Delsarte–Yudin bounds for 145 particles on the sphere S⁴ with the long-range repulsion −r

N = 145 classical particles lie on the unit sphere in ℝ⁵, and r is the chord between two. The energy E sums −r over all 10440 pairs, and E₀ is its minimum.

Bounds are rounded outwards (lower ones down, upper ones up). Gaps come from the printed bounds.

With t = x·y = 1 − r²/2, a pair has f(t) = −(2 − 2t)^(1/2). The zonal polynomials of S⁴ are P₁ = t, P₂ = (5t² − 1)/4, P₃ = (7t³ − 3t)/4, P₄ = (21t⁴ − 14t² + 1)/8, P₅ = (33t⁵ − 30t³ + 5t)/8, P₆ = (429t⁶ − 495t⁴ + 135t² − 5)/64, … By the addition theorem, each structure factor S_k = 1 + (2/145) Σ_pairs P_k(t) is a sum of squares. For h = Σ c_k P_k,
E = 10512.5 c₀ − 72.5 h(1) + Σ_pairs (f − h) + 72.5 Σ_(k≥1) c_k S_k,
so E₀ ≥ 10512.5 c₀ − 72.5 h(1) if h ≤ f and c₁, c₂, … ≥ 0.

Where should h touch f? The uniform moments are ⟨t^j⟩ = 0, 1/5, 0, 3/35, 0, 1/21, 0, 1/33, 0, … If S₁ to S_m vanished, a particle's 144 partners would have Σ t^j = 145⟨t^j⟩ − 1 = −1, 28, −1, 80/7, −1, 124/21, −1, 112/33, −1, … up to j = m. Rule m, the Gauss or Radau quadrature for these sums, puts w partners at each root t of a polynomial. As f's derivatives are nonnegative, its Hermite interpolant there is an h ≤ f. Each has c_k ≥ 0, and proves E₀ ≥ 72.5 Σ w f. The last column is the rule's own 1 + Σ w P_(m+1)(t), which no real configuration can make negative. All entries are calculated from the unrounded t and w.
m | polynomial | t (w) | f(t) | lower bound | S_(m+1)
1 | 144t + 1 | −0.007 (144) | −1.419 | −14816 | −35
2 | (t + 1)(143t − 27) | −1 (23.71), 0.189 (120.29) | −2.000, −1.274 | −14547 | −38
3 | 139t² + 4t − 27 | −0.455 (70.78), 0.427 (73.22) | −1.706, −1.071 | −14440.0 | −16
4 | (t + 1)(189t² − 46t − 27) | −1 (6.97), −0.275 (81.99), 0.519 (55.04) | −2.000, −1.597, −0.9811 | −14419.4 | −17
5 | 175t³ + 14t² − 71t − 2 | −0.665 (32.11), −0.028 (75.24), 0.613 (36.65) | −1.825, −1.434, −0.8802 | −14408.33 | −8.0
6 | (t + 1)(483t³ − 105t² − 161t + 15) | −1 (2.67), −0.527 (44.46), 0.090 (67.83), 0.654 (29.03) | −2.000, −1.748, −1.349, −0.8315 | −14405.44 | −7.7
7 | 399t⁴ + 84t³ − 238t² − 28t + 15 | −0.781 (15.04), −0.330 (50.63), 0.212 (55.5), 0.689 (22.82) | −1.887, −1.631, −1.256, −0.7892 | −14404.023 | −3.1
8 | (t + 1)(495t⁴ − 12t³ − 270t² + 4t + 15) | −1 (1.07), −0.691 (21.87), −0.243 (50.51), 0.258 (49.68), 0.699 (20.88) | −2.000, −1.839, −1.577, −1.218, −0.7756 | −14403.749 | −0.53
9 | 264t⁵ + 231t⁴ − 156t³ − 126t² + 12t + 7 | −0.945 (2.1), −0.665 (22.6), −0.229 (49.74), 0.264 (48.85), 0.700 (20.71) | −1.973, −1.825, −1.568, −1.214, −0.7745 | −14403.733 | 6.9
At m = 10, the rule has a root outside (−1, 1). Rule 9 has S₁₁ = 2.7, S₁₂ = −4.0, S₁₃ = 0.51, S₁₄ = 1.7, S₁₅ = 1.0.

For an explicit h of degree 5, round the nodes to −0.7, −0.7, 0, 0, 0.6, 0.6 (doubled where h is tangent). Calculated unrounded and shown to 6 decimals, f's divided differences are
order 0: −1.843909, −1.843909, −1.414214, −1.414214, −0.894427, −0.894427
order 1: 0.542326, 0.61385, 0.707107, 0.866311, 1.118034
order 2: 0.102178, 0.133223, 0.26534, 0.419539
order 3: 0.044351, 0.101628, 0.256999
order 4: 0.044059, 0.119516
order 5: 0.058044
h = −1.843909 + 0.542326(t + 0.7) + 0.102178(t + 0.7)² + 0.044351(t + 0.7)²t + 0.044059(t + 0.7)²t² + 0.058044(t + 0.7)²t²(t − 0.6)
= −1.414214 + 0.707107t + 0.168793t² + 0.085719t³ + 0.090494t⁴ + 0.058044t⁵
= −1.372698 + 0.757663 P₁ + 0.183298 P₂ + 0.079135 P₃ + 0.034474 P₄ + 0.014071 P₅.
Here f − h = (t + 0.7)²t²(t − 0.6)² f⁽⁶⁾(ξ)/720 ≥ 0, h(1) = −0.304057 and E₀ ≥ −14408.5.

Rule 9 violates S₁₂ ≥ 0. Linear programs go further, with h ≤ f proved in interval arithmetic.
degree | k > 9 held at S_k ≈ 0 | nearest shells t (w) with w ≥ 0.01, uncertified | lower bound | next S_k ≤ −0.002 (k ≤ 28) | seconds
12 | 12 | −0.146 (34.61), 0.276 (46.14), 0.702 (20.4) | −14403.711 | S₁₃ = −1.7 | 0.05
13 | 11, 12, 13 | −0.023 (22.1), 0.291 (42.08), 0.703 (20.16) | −14403.699 | S₁₄ = −0.42 | 0.05
14 | 11, 12, 13, 14 | 0.002 (21.57), 0.295 (40.79), 0.703 (20.1) | −14403.695 | S₂₁ = −0.084 | 0.05
21 | 11, 12, 13, 14, 21 | 0.004 (21.46), 0.295 (40.73), 0.703 (20.09) | −14403.695 | S₂₃ = −0.0029 | 0.08
28 | 11, 12, 13, 14, 21, 23 | 0.004 (21.46), 0.295 (40.73), 0.703 (20.09) | −14403.695 | – | 0.1

The best of 187 numerical descents has, numerically, 145 inequivalent sites, with t from −0.993 to 0.785. Its verified energy gives −14403.695 ≤ E₀ ≤ −14403.481. Random positions average −14317.71, so the correlation energy (the amount that the upper bound saves) is 85.77. Relative to the correlation energy, the gap is 481% at degree 1, 167% at 2, 43% at 3, 19% at 4, 5.7% at 5, 2.3% at 6, 0.63% at 7, 0.31% at 8, 0.29% at 9, 0.27% at 12, 0.25% at 13, 0.25% at 14, 0.25% at 21 and 0.25% at 28.

Of the remaining gap of 0.214, Σ (f − h) supplies 57.7% (all shares are uncertified, and from unrounded values). Here the trial's pairs are assigned to the relaxed optimum's nearest shell in t:
r | partners, relaxed | partners, trial | share of gap
0.771 | 20.1 | 20.86 | 46.2%
1.187 | 40.7 | 37.93 | 9.4%
1.411 | 21.5 | 26.28 | 0.7%
1.613 | 40.5 | 26.19 | 0.1%
1.696 | 0.70 | 15.81 | 0.1%
1.843 | 17.9 | 9.97 | 0.1%
1.899 | 1.73 | 6.11 | 0.3%
2.000 | 0.88 | 0.86 | 0.8%
The S_k supply 42.3%, with 11.6% from those that the next table leaves out. Forbidding P_k at degree 28 adds the last column to the relative gap. A 0 means zero within the solvers' tolerance.
k | c_k | relaxed S_k | trial S_k | share of gap | loss
1 | 0.760 | 0 | 2.3×10⁻¹⁰ | under 0.1% | 4600%
2 | 0.190 | 0 | 2.5×10⁻⁶ | under 0.1% | 389%
7 | 0.00506 | 0 | 0.021 | 3.7% | 1.6%
8 | 0.00129 | 0 | 0.19 | 8.1% | 0.18%
9 | 0 | 0.51 | 2.3 | 0% | 0
10 | 0 | 6.7 | 3.0 | 0% | 0
11 | 0.000321 | 0 | 0.91 | 9.9% | 0.0053%
12 | 0.000487 | 0 | 0.54 | 9.0% | 0.042%

No slack term can exceed the gap, so a ground state has every r ≥ 0.02 (by interval bounds on the last f − h; the trial's least is 0.656) and S₁ ≤ 0.214/(72.5c₁) ≤ 0.0039, or |Σx| ≤ 0.76.